Vibrational levels v = 0 to 6 of ²³Na⁷⁸Se

The ²Π state of ²³Na⁷⁸Se, not rotating and with electron spin ignored, is modelled in cm⁻¹ on the whole line by

H = −1.149 d²/dx² + V, V = 15710y² − 500y³ + 1700y⁴ + 1800y⁵ + 1900y⁶, y = 1 − e⁻ˣ < 1.

Here x = 1.1(r − 2.615) for a bond length r in Å, and the reduced mass 17.752 u gives the kinetic coefficient K = 1.149. V was fitted to CCSD(T)/def2-TZVPP energies from 2.31 to 3.08 Å (rms error 0.2 cm⁻¹ about its unrounded minimum) and made to keep a single well outside that range; the rounded numbers define H.

Enclose the eigenvalues E₀ < … < E₆. Could a single Morse curve have these 7 levels? All claims are about this model, not about experiment.

Bounds, including derived ones and any figure marked "at least", are rounded outwards (lower ones down, upper ones up). Unless stated otherwise, widths and differences come from the printed numbers.

A lower bound on E₆ from a trial function needs one on E₇ first. The Morse curve M = 16000(y − 0.0008)² − 13 lies under V, since V − M ≈ 12.99 + 25.6y − 290y² − 500y³ + 1700y⁴ + 1800y⁵ + 1900y⁶ is never negative for y ≤ 1 (Sturm's theorem). Its levels, 270.9583(v + ½) − 1.149(v + ½)² − 13, are lower bounds by the min–max principle: E₀ ≥ 122.1, E₁ ≥ 390.8, E₂ ≥ 657.2, E₃ ≥ 921.2, E₄ ≥ 1183.0, E₅ ≥ 1442.5, E₆ ≥ 1699.6 and E₇ ≥ 1954.5.

As trial functions take φ_v = exp(−(117.01 − v)x − 117.6e⁻ˣ) L_v^(234.02 − 2v)(235.2e⁻ˣ), with L a Laguerre polynomial. They are the eigenfunctions of a Morse curve close to 15890(y − 0.000765)², and their mean energies ε and variances σ² are rational. Kato's inequalities, ε − σ²/(β − ε) ≤ E_v ≤ ε + σ²/(ε − α) for E_(v−1) ≤ α < ε < β ≤ E_(v+1), pass each level's best bound so far to its neighbour. Going down, the first step is 1705.01142 − 11.949/(1954.5 − 1705.01142) for E₆. Going up from E₀ ≤ 134.1567, the first step is 400.83925 + 4.0100/266.68255 for E₁.

v | ε | σ² | lower | upper
0 | 134.15665 | 2.116 | 134.1487 | 134.1567
1 | 400.83925 | 4.0100 | 400.8240 | 400.8543
2 | 665.53307 | 4.6725 | 665.5152 | 665.5508
3 | 928.26829 | 4.8398 | 928.2497 | 928.2868
4 | 1189.07424 | 5.2440 | 1189.0539 | 1189.0944
5 | 1447.97940 | 6.9974 | 1447.9521 | 1448.0065
6 | 1705.01142 | 11.949 | 1704.9635 | 1705.0580

Lehmann's method uses all functions at once: if (H − λ)(H − 1954.5) is negative on a j-dimensional space, at least j levels lie between λ and 1954.5, and as at most 7 lie below that, E_(7−j) > λ. Take exp(−(111.01 + k)x − 117.6e⁻ˣ) for k = 0, …, N − 1, which span φ₀ to φ₆ at N = 7. With Ritz values from above, the widths for some of the levels, in parts per million of the fundamental (266.7 cm⁻¹), are as follows. The first row is the table above, and the others are taken before rounding. Only the first row's time includes optimizing the exponents.

functions | E₀ | E₁ | E₃ | E₄ | E₅ | E₆ | time
one each | 30 | 110 | 140 | 150 | 200 | 350 | 800 ms
N = 7 | <0.001 | 0.015 | 6.0 | 16 | 41 | 170 | 8 ms
N = 11 | <0.001 | <0.001 | <0.001 | <0.001 | 0.0086 | 13 | 10 ms
N = 15 | <0.001 | <0.001 | <0.001 | <0.001 | <0.001 | <0.001 | 20 ms

For v = 3 and 4, ε is provably below E_v (by up to 0.00073), so the mean alone would have been a false upper bound. The best of these enclosures for ²³Na⁷⁸Se, rounded outwards, are:

v | E_v | E_v − 2E_(v−1) + E_(v−2)
0 | [134.15049, 134.15050] | –
1 | [400.83681, 400.83682] | –
2 | [665.53280, 665.53281] | [−1.99035, −1.99031]
3 | [928.26902, 928.26903] | [−1.95979, −1.95975]
4 | [1189.07440, 1189.07441] | [−1.93086, −1.93082]
5 | [1447.97627, 1447.97628] | [−1.90353, −1.90349]
6 | [1705.00042, 1705.00043] | [−1.87774, −1.87770]

A Morse spectrum has equal second differences, so these levels are not one. Extrapolating it from the lowest three gives 15E₂ − 24E₁ + 10E₀ for v = 6. That lies in [1704.41322, 1704.41371], and is too low by at least 0.58 cm⁻¹.

Gaps and ratios use the printed bounds unless stated. Intermediate decimals and uncertified values are each rounded from full precision.